A donor in a flat parabolic wire and a perpendicular magnetic field

The confinement has ω_x = 2, and B = 1 lies along z. In effective atomic units and without spin, H = ½(p + A)² + 2x² − 1/r, with A = (0, x). Enclose E, the lowest level with odd parity under (x, y) → (−x, −y), in the 2D continuum.

Bounds, including intermediate ones, are rounded outwards (lower ones down, upper ones up). Gaps and percentages come from the printed numbers.

Expanded, H = H₀ − 1/r with H₀ = ½p² + 2.5x² + x p_y. Its normal modes have Ω⁴ − 5Ω² = 0, or Ω = 0 and 2.236. So its spectrum in the sector starts at E₀ ≈ 1.118.

By the diamagnetic inequality, 0.47(p + A)² − 1/r ≥ −2/0.94. The rest of H is at least 0.2467, so E ≥ −1.8810. Giving 0.26p² to the attraction puts its level n = 3/2 at −(2/9)/0.52. Then H₀ − 0.26p² has Ω⁴ − 2.4Ω² = 0, or Ω = 0 and 1.549, so it's at least 0.7745. Together, E ≥ 0.3471. From above, the trial function r e^(−λr) with n, m = 3/2, −1 has ⟨H⟩ = 0.5λ² − (2/3)λ − 0.5 + 6.25/λ², and λ = 2.1 gives E ≤ 1.7223.

To prove E ≥ ε, show that H − ε has no negative eigenvalue. For a share t of the kinetic energy, write H − ε = [t(p² + λ²)/2 − 1/r] + W. The bracket is diagonal in the Sturmians, which are Coulomb functions with the common exponent λ and ⟨1/r⟩ = 1. Its entries are tλn − 1, with n = radial nodes + |m| + ½, so only the first few are negative. If W ≥ 0, then W ≥ WP(PWP)⁻¹PW for any projector P (Aronszajn), and with P on a few Sturmians that leaves a finite matrix.

Now P takes all Sturmians with n ≤ N. The upper bound is Rayleigh–Ritz's in the same shells, with its own λ, and both are checked in interval arithmetic.
N | functions | λ | t | lower | upper | gap/binding | seconds, given λ
3/2 | 2 | 2.3 | 0.23 | 0.37 | 1.27 | 2.0 | 0.03
5/2 | 4 | 1.7 | 0.31 | 0.47 | 1.09 | 1.4 | 0.03
7/2 | 8 | 2.5 | 0.16 | 0.50 | 0.82 | 0.70 | 0.02
11/2 | 18 | 2.5 | 0.146 | 0.571 | 0.709 | 0.30 | 0.04
15/2 | 32 | 3 | 0.099 | 0.615 | 0.679 | 0.14 | 0.03
21/2 | 60 | 3 | 0.094 | 0.640 | 0.6666 | 0.058 | 0.04
29/2 | 112 | 3 | 0.091 | 0.6544 | 0.6608 | 0.014 | 0.07
41/2 | 220 | 4 | 0.053 | 0.65900 | 0.659725 | 0.0016 | 0.1
57/2 | 420 | 4 | 0.053 | 0.659618 | 0.6596520 | 7.4e-5 | 0.5
73/2 | 684 | 4 | 0.053 | 0.6596477 | 0.6596497 | 4.4e-6 | 1
With E₀ ≈ 1.11803399, the binding energy obeys 0.4583842 ≤ E₀ − E ≤ 0.4583863, and relative gaps use its lower end. The earlier lower bounds fall short of the best upper one by 554% (diamagnetic inequality) and 68% (shared kinetic energy). For a host like GaN (mass 0.22, permittivity 9.5) the energy unit is 66.3 meV, so this level lies about 30.4 meV below E₀ at 126 T.

Keeping only the lowest angular momenta, at N = 41/2 and the same λ, with t searched afresh:
max abs(m) | its weight in ψ at N = 73/2 (uncertified) | lower | upper
1 | 0.8281 | 0.37 | 1.01
3 | 0.1306 | 0.51 | 0.78
5 | 0.0301 | 0.572 | 0.704
7 | 0.0079 | 0.612 | 0.677
9 | 0.0023 | 0.636 | 0.6664

The best Ritz function's moments (uncertified), with the first trial's in brackets, are ⟨1/r⟩ ≈ 0.788 (1.40), ⟨x²⟩ ≈ 0.241 (0.567), ⟨y²⟩ ≈ 3.31 (0.567) and ⟨L_z⟩ ≈ −0.0656 (−1.00).

Other levels, bounded the same way:
sector | level | lower | upper | level − E ≥ | ≤
even m | 1 | −1.68376 | −1.68360 | −2.34341 | −2.34324

Varying B:
B | E₀ | binding at least | at most
0.35 | 1.015 | 0.39437 | 0.39443
0.7 | 1.059 | 0.42233 | 0.42238
1 | 1.118 | 0.45838 | 0.45839
1.4 | 1.221 | 0.51911 | 0.51915